Casimir bounds for Ni₆Cu₅ as a polyhedron of 9 triangles and 3 pentagons

Sites 1, 2, 3, 4, 6, 7 are Ni²⁺ (s = 1); sites 5, 8, 9, 10, 11 are Cu²⁺ (s = 1/2). H = Σ J Sᵢ·Sⱼ over 21 bonds (model values, cm⁻¹):
J = 40 on 1–5, 2–5, 2–10, 3–5, 4–5, 4–9, 5–6, 5–7, 7–8
J = 10 on 8–9, 8–10, 8–11, 9–10, 9–11, 10–11
J = −4 on 1–2, 1–7, 2–3, 3–4, 4–6, 6–7
Bound E₀, the lowest of its 23,328 energies, by splitting H into solvable pieces.

Bounds are rounded outwards (lower ones down, upper ones up). Gaps, the slack and its shares come from the printed numbers.

If H is a sum of pieces, E₀ is at least the sum of their lowest eigenvalues. S(A) sums the spins on the sites A, so S(A)² = Σ s(s+1) + 2Σ Sᵢ·Sⱼ. Two such spins of sizes a and b, coupled to c (written a ⊗ b → c), have S(A)·S(B) = [c(c+1) − a(a+1) − b(b+1)]/2. Images are under the 6 symmetries generated by (2 7)(3 6)(8 10) and (1 3)(4 7)(8 9).

Minimizing each bond, E₀ ≥ −6×4×1×1 − 9×40×(1/2)×(1 + 1) − 6×10×(1/2)×(1/2 + 1) = −429. That would need S₅·S(1,2,3,4,6,7) = −6×1 = −6, below its minimum −3.5.

A star is a site with some of its neighbours. A linear program shares the couplings among stars:
  40 S₅·S(1,2,3,4,6,7) ≥ −40×(1/2)×(6 + 1) = −140
  5 S₈·S(7,9,11) ≥ −5×(1/2)×(2 + 1) = −7.5 [6 images]
  −4 S₁·S₂ ≥ −4×1×1 = −4; likewise S₁·S₇, S₂·S₃, S₃·S₄, S₄·S₆ and S₆·S₇
  30 S₂·S₁₀ ≥ −30×(1/2)×(1 + 1) = −30; likewise S₄·S₉ and S₇·S₈
Pairs in several pieces get their full J: 30 + 2×5 = 40 on 2–10; 2×5 = 10 on 8–9, 8–11 (and pairs equivalent by symmetry). So E₀ ≥ −140 − 6×7.5 − 6×4 − 3×30 = −299. Triangles and tetrahedra such as S(8,9,10,11)² gain nothing. Bicliques such as S(1,3)·S(2,5) gain nothing.

S(A)², S(B)² and S(A)·S(B) commute, so mixed pieces are solvable too, bonded or not:
  40 S₅·S(1,2,3,4,6,7) + S(1,2,3,4,6,7)² is least at 1/2 ⊗ 6 → 11/2: 40×(−3.5) + 42 = −98
  4 S(8,9)·S(4,7,11) + 7 S(8,9)² is least at 1 ⊗ 5/2 → 3/2: 4×(−3.5) + 7×2 = 0 [3 images]
  −4 S(2,10)·S(4,9) + 7.5 S(2,10)² + 7.5 S(4,9)² is least at 1/2 ⊗ 1/2 → 1: −4×0.25 + 7.5×0.75 + 7.5×0.75 = 10.25 [3 images]
  −6 S₁·S(2,7) + S(2,7)² is least at 1 ⊗ 2 → 3: −6×2 + 6 = −6 [3 images]
  2 S₈·S(7,11) ≥ −2×(1/2)×(3/2 + 1) = −2.5; likewise S₉·S(4,11) and S₁₀·S(2,11)
  −2 S₁·S₃ ≥ −2×1×1 = −2; likewise S₁·S₆ and S₃·S₆
  −2 S₁·S₄ ≥ −2×1×1 = −2; likewise S₂·S₆ and S₃·S₇
Pairs in several pieces get their full J: 2 − 6 = −4 on 1–2; 2 − 2 = 0 on 1–3, 1–4; 2×2 − 4 = 0 on 2–4; 4 − 4 = 0 on 2–8; 2×15 + 2×4 + 2 = 40 on 2–10; 14 − 4 = 10 on 8–9; 2×4 + 2 = 10 on 8–11 (and pairs equivalent by symmetry). Subtract the squares' s(s+1) terms, 87×0.75 + 57×2 = 179.25. So E₀ ≥ −98 + 3×10.25 − 3×6 − 3×2.5 − 3×2 − 3×2 − 179.25 = −284.

Any state's mean energy bounds E₀ from above. A collinear state with 5, 8, 9, 10 down frustrates 8–9, 8–10, 9–10 and gives −9×20 − 6×4 − 3×2.5 + 3×2.5 = −204. In a coupled state Sᵢ acts as gᵢS(A) (projection theorem), with g = 1 at first. Joining A to B adds the energy K times the product S(A)·S(B), where K = Σ J gᵢgⱼ over the bonds between them:
  Align S(1,3,6) to 3: g = 1/3.
  S₇ with S₈, 1 ⊗ 1/2 → 1/2: product (0.75 − 2 − 0.75)/2 = −1, K = 40, energy −40; g scales by (2 − 1)/0.75 = 4/3 and −1/3.
  S₂ with S₁₀, 1 ⊗ 1/2 → 1/2: product (0.75 − 2 − 0.75)/2 = −1, K = 40, energy −40; g scales by (2 − 1)/0.75 = 4/3 and −1/3.
  S(1,3,6) with S(2,10), 3 ⊗ 1/2 → 7/2: product (15.75 − 12 − 0.75)/2 = 1.5, K = −2×4×(1/3)×(4/3) = −32/9, energy −16/3; g scales by (12 + 1.5)/15.75 = 6/7 and 1/7.
  S₄ with S₉, 1 ⊗ 1/2 → 1/2: product (0.75 − 2 − 0.75)/2 = −1, K = 40, energy −40; g scales by (2 − 1)/0.75 = 4/3 and −1/3.
  S(1,2,3,6,10) with S(7,8), 7/2 ⊗ 1/2 → 4: product (20 − 15.75 − 0.75)/2 = 1.75, K = −2×4×(2/7)×(4/3) + 10×(−1/3)×(−1/21) = −26/9, energy −91/18; g scales by (15.75 + 1.75)/20 = 7/8 and 1/8.
  S(1,2,3,6,7,8,10) with S(4,9), 4 ⊗ 1/2 → 9/2: product (24.75 − 20 − 0.75)/2 = 2, K = −2×4×(1/4)×(4/3) + 2×10×(−1/3)×(−1/24) = −43/18, energy −43/9; g scales by (20 + 2)/24.75 = 8/9 and 1/9.
  S(1,2,3,4,6…10) with S₅, 9/2 ⊗ 1/2 → 4: product (20 − 24.75 − 0.75)/2 = −2.75, K = 3×40×(2/9) + 3×40×(4/27) = 400/9, energy −1100/9; g scales by (24.75 − 2.75)/20 = 11/10 and −1/10.
  S(1…10) with S₁₁, 4 ⊗ 1/2 → 9/2: product (24.75 − 20 − 0.75)/2 = 2, K = 3×10×(−11/270) = −11/9, energy −22/9.
So E₀ ≤ −3×40 − 16/3 − 91/18 − 43/9 − 1100/9 − 22/9 = −1559/6, with S = 9/2.

method | certified E₀ | relative gap to −268.87
21 bonds | ≥ −429.00 | 60%
+ 139 stars | ≥ −299.00 | 11%
+ 11 triangles and tetrahedra | ≥ −299.00 | 11%
+ 9 bicliques | ≥ −299.00 | 11%
19 pieces as above | ≥ −284.00 | 5.6%
SDP, ⟨O†O⟩ ≥ 0 for O linear in the spins (16 moments, <0.1 s) | ≥ −488.91 | 82%
SDP, O quadratic (266 moments, 0.1 s) | ≥ −269.46 | 0.22%
collinear | ≤ −204.00 | 24%
coupled | ≤ −259.83 | 3.4%
diagonalization (blocks ≤ 980, 0.7 s) | −268.88 to −268.87 | 0

Uncertified ⟨Sᵢ·Sⱼ⟩, averaged over images, in the ground state (coupled state in brackets): 0.837 (0.667) on 1–2, −0.588 (−0.611) on 1–5, −0.505 (−0.407) on 2–5, −0.951 (−1.000) on 2–10, 0.091 (0.028) on 8–9, −0.208 (−0.081) on 8–11. The last split's slack, −268.87 + 284 = 15.13, divides among its pieces by how far their means in that state (from unrounded correlations) exceed their minima:
piece | mean | minimum | share with images
−4 S(2,10)·S(4,9) + 7.5 S(2,10)² + 7.5 S(4,9)² | 11.7 | 10.25 | 29%
−6 S₁·S(2,7) + S(2,7)² | −4.74 | −6 | 25%
40 S₅·S(1,2,3,4,6,7) + S(1,2,3,4,6,7)² | −94.3 | −98 | 24%
4 S(8,9)·S(4,7,11) + 7 S(8,9)² | 0.55 | 0 | 11%
−2 S₁·S₄ | −1.63 | −2 | 7%
2 S₈·S(7,11) | −2.32 | −2.5 | 4%
−2 S₁·S₃ | −1.998 | −2 | <0.5%

Diagonalization finds S = 9/2 for the ground state. It puts other total spins, led by 7/2, above −259.26, so at least 9.61 cm⁻¹ higher.